Exactly solvable pieces for the SU(3) Heisenberg model on a modulated simple cubic lattice, J = (2/3, 1/3, 1, 1/2)

SU(3) spins, each with three colours, sit on an infinite simple cubic lattice with a periodic pattern of couplings. Its 3D cell has four sites (A, B, C, D), and B(1,0,0) is B shifted by (1,0,0) cells. Each cell's twelve bonds form four symmetry classes:
class 1, J₁ = 2/3: A–B, A–B(1,0,0), A–B(0,0,−1), A–B(1,0,−1) (making sheets)
class 2, J₂ = 1/3: A–C, A–C(0,−1,0) (making chains)
class 3, J₃ = 1: C–D, C–D(1,0,0), C–D(0,0,−1), C–D(1,0,−1) (making sheets)
class 4, J₄ = 1/2: B–D, B–D(0,−1,0) (making chains)
H = Σ J Pᵢⱼ counts each bond once, and Pᵢⱼ swaps two sites' colours. Bound the ground-state energy per site, e.

Decimal bounds are rounded outwards (lower ones down, upper ones up). Gaps and percentages come from the printed numbers.

Let pₖ be the mean of ⟨P⟩ over class k. The classes have 1, 1/2, 1 and 1/2 bonds per site, so e = (2/3)p₁ + (1/6)p₂ + p₃ + (1/4)p₄. An operator inequality on a small piece, averaged over its symmetry copies, constrains p₁, p₂, p₃ and p₄ in any state. Minimizing e under such constraints gives a lower bound. A piece's sites are numbered as listed. The sum C of all swaps within a set equals Σ (column − row) over the boxes of its Young diagram, which has at most three rows, and subsets' diagrams combine by the Littlewood–Richardson rule. Diagrams are given by row lengths, in the order of the C terms.

Single bonds allow −1 ≤ p₁, p₂, p₃, p₄ ≤ 1, so e ≥ −25/12, with the optimum p = (−1, −1, −1, −1).

Stars.
(a) On the four-arm star {C, D, D(1,0,0), D(0,0,−1), D(1,0,−1)}, P₁₂+P₁₃+P₁₄+P₁₅ = C(1…5) − C(2…5) has minimum −2, at [2,2,1] [2,2] (C = −2, 0) and [3,1,1] [3,1] (C = 0, 2), and next −1, at [4,1] [4] (C = 5, 6). Its four bonds of class 3 give 4p₃ ≥ −2, which the last optimum's −4 violates.
(b) On the six-arm star {A, B, C, B(1,0,0), B(0,0,−1), C(0,−1,0), B(1,0,−1)}, P₁₂+P₁₃+P₁₄+P₁₅+P₁₆+P₁₇ = C(1…7) − C(2…7) has minimum −2, at [3,3,1] [3,3] (C = 1, 3), [4,2,1] [4,2] (C = 3, 5) and [5,1,1] [5,1] (C = 7, 9), and next −1. Its bonds 1–2, 1–4, 1–5, 1–7 (class 1) and 1–3, 1–6 (class 2) give 4p₁ + 2p₂ ≥ −2, which the last optimum's −6 violates.
(c) The six-arm star {B, A, D, A(−1,0,0), A(0,0,1), D(0,−1,0), A(−1,0,1)} has the levels of (b). Its bonds 1–2, 1–4, 1–5, 1–7 (class 1) and 1–3, 1–6 (class 4) give 4p₁ + 2p₄ ≥ −2, which the last optimum's −6 violates.
(d) The six-arm star {C, A, D, A(0,1,0), D(1,0,0), D(0,0,−1), D(1,0,−1)} has the levels of (b). Its bonds 1–2, 1–4 (class 2) and 1–3, 1–5, 1–6, 1–7 (class 3) give 2p₂ + 4p₃ ≥ −2, which the last optimum's −6 violates.
By (a), (b), (c) and (d), e = (5/24)(4p₃) + (1/24)(4p₁ + 2p₂) + (1/8)(4p₁ + 2p₄) + (1/24)(2p₂ + 4p₃) ≥ −5/12 − 1/12 − 1/4 − 1/12 = −5/6, now at p = (−1/2, 0, −1/2, 0).

Complete multipartite pieces.
(e) On the square {A, D, B, C} (opposite corners first), P₁₃+P₁₄+P₂₃+P₂₄ = C(1…4) − C(3,4) − C(1,2) has minimum −2, at [2,1,1] [2] [1,1] (C = −2, 1, −1) and [2,2] [2] [2] (C = 0, 1, 1), up to swapping like groups of sites, and next 0, for example at [2,1,1] [1,1] [1,1] (C = −2, −1, −1). Its bonds 1–3 (class 1), 1–4 (class 2), 2–4 (class 3) and 2–3 (class 4) give p₁ + p₂ + p₃ + p₄ ≥ −2, which the last optimum's −1 satisfies.
They gain nothing, as p = (−1/2, 0, −1/2, 0) still satisfies all 3 inequalities kept for these pieces. The others are 4p₁ ≥ −2, from equal weights on the square {A, A(1,0,0), B(1,0,0), B(1,0,−1)} (opposite corners first); and 4p₃ ≥ −2, from equal weights on the square {C, C(1,0,0), D(1,0,0), D(1,0,−1)} (opposite corners first).

Trial states give upper bounds.
A group of n sites, antisymmetrized in n colours, has P = −1 inside. Between groups of n and m sites with s colours in common, ⟨P⟩ = s/(nm).
Colour {A, B(1,0,0)} with 1,2, {B, A(−1,0,1)} with 1,3, {C, D(1,0,0)} with 1,3, {D, C(−1,0,1)} with 2,3, {A(0,0,1), B(0,0,1)} with 2,3 and {C(0,0,1), D(0,0,1)} with 1,2, and repeat by (2,0,−1), (1,0,1) and (0,1,0). Then p₁ = (3 × (−1) + 8 × 1/4 + 1/2)/12 = −1/24, p₂ = 1/4, p₃ = (3 × (−1) + 8 × 1/4 + 1/2)/12 = −1/24 and p₄ = 1/4, so e ≤ 5/144 < 0.0348.
Colour {A, B, A(−1,0,1)} with 1,2,3, {C, C(0,0,1), D(1,0,0)} with 1,2,3, {D, D(−1,0,0), C(−1,0,1)} with 1,2,3 and {A(0,0,1), B(1,0,0), B(0,0,1)} with 1,2,3, and repeat by (2,0,−1), (1,0,1) and (0,1,0). Then p₁ = (4 × (−1) + 8 × 1/3)/12 = −1/9, p₂ = 1/3, p₃ = (4 × (−1) + 8 × 1/3)/12 = −1/9 and p₄ = 1/3, so e ≤ −5/108 < −0.0462.
Random colours have e = 25/36, and the second state gains 20/27 on that.

Each row keeps the pieces above it, except in the last column. Gaps run from the exact fractions above to the −5/108 of the second state, relative to that gain.
pieces added | inequalities kept for these pieces (the strongest for each left side) | e ≥ | gap | e ≥ from these and single bonds
single bonds | 8 | −2.0834 | 275% | −2.0834
stars | 20 | −0.8334 | 106% | −0.8334
complete multipartite pieces | 3 | −0.8334 | 106% | −1.0834
The last column also rests on:
  for complete multipartite pieces, e = (1/12)p₄ + (1/6)(p₁ + p₂ + p₃ + p₄) + (1/8)(4p₁) + (5/24)(4p₃) ≥ −1/12 − 1/3 − 1/4 − 5/12 = −13/12
Of the inequalities kept in all rows together, 16 aren't printed above, as no bound in the table needs them.

So −0.8334 ≤ e ≤ −0.0462. The second state leaves slack 14/9 in (a), 20/9 in (b), 20/9 in (c) and 20/9 in (d). Multiplied by 5/24, 1/24, 1/8 and 1/24, that is 41%, 12%, 35% and 12% of the gap of 85/108. With e ≤ −5/108, single bonds and the lettered inequalities force −0.500 ≤ p₃ ≤ 0.371.

With unweighted pieces alone, the bound depends on the number of colours as follows:
colours | inequalities that decide | e ≥
2 | 4p₃ ≥ −1 (four-arm star); 4p₁ + 2p₂ ≥ −1 (six-arm star); 4p₁ + 2p₄ ≥ −1 (six-arm star); 2p₂ + 4p₃ ≥ −1 (six-arm star) | −5/12
3 | 4p₃ ≥ −2 (four-arm star); 4p₁ + 2p₂ ≥ −2 (six-arm star); 4p₁ + 2p₄ ≥ −2 (six-arm star); 2p₂ + 4p₃ ≥ −2 (six-arm star) | −5/6
4 | 4p₃ ≥ −3 (four-arm star); 4p₁ + 2p₂ ≥ −3 (six-arm star); 4p₁ + 2p₄ ≥ −3 (six-arm star); 2p₂ + 4p₃ ≥ −3 (six-arm star) | −5/4
5 | p₃ ≥ −1 (bond); 4p₁ + 2p₂ ≥ −4 (six-arm star); 4p₁ + 2p₄ ≥ −4 (six-arm star); 2p₂ + 4p₃ ≥ −4 (six-arm star) | −5/3
6 | p₃ ≥ −1 (bond); 4p₁ + 2p₂ ≥ −5 (six-arm star); 4p₁ + 2p₄ ≥ −5 (six-arm star); 2p₂ + 4p₃ ≥ −5 (six-arm star) | −15/8
8 | p₁ ≥ −1 (bond); p₂ ≥ −1 (bond); p₃ ≥ −1 (bond); p₄ ≥ −1 (bond) | −25/12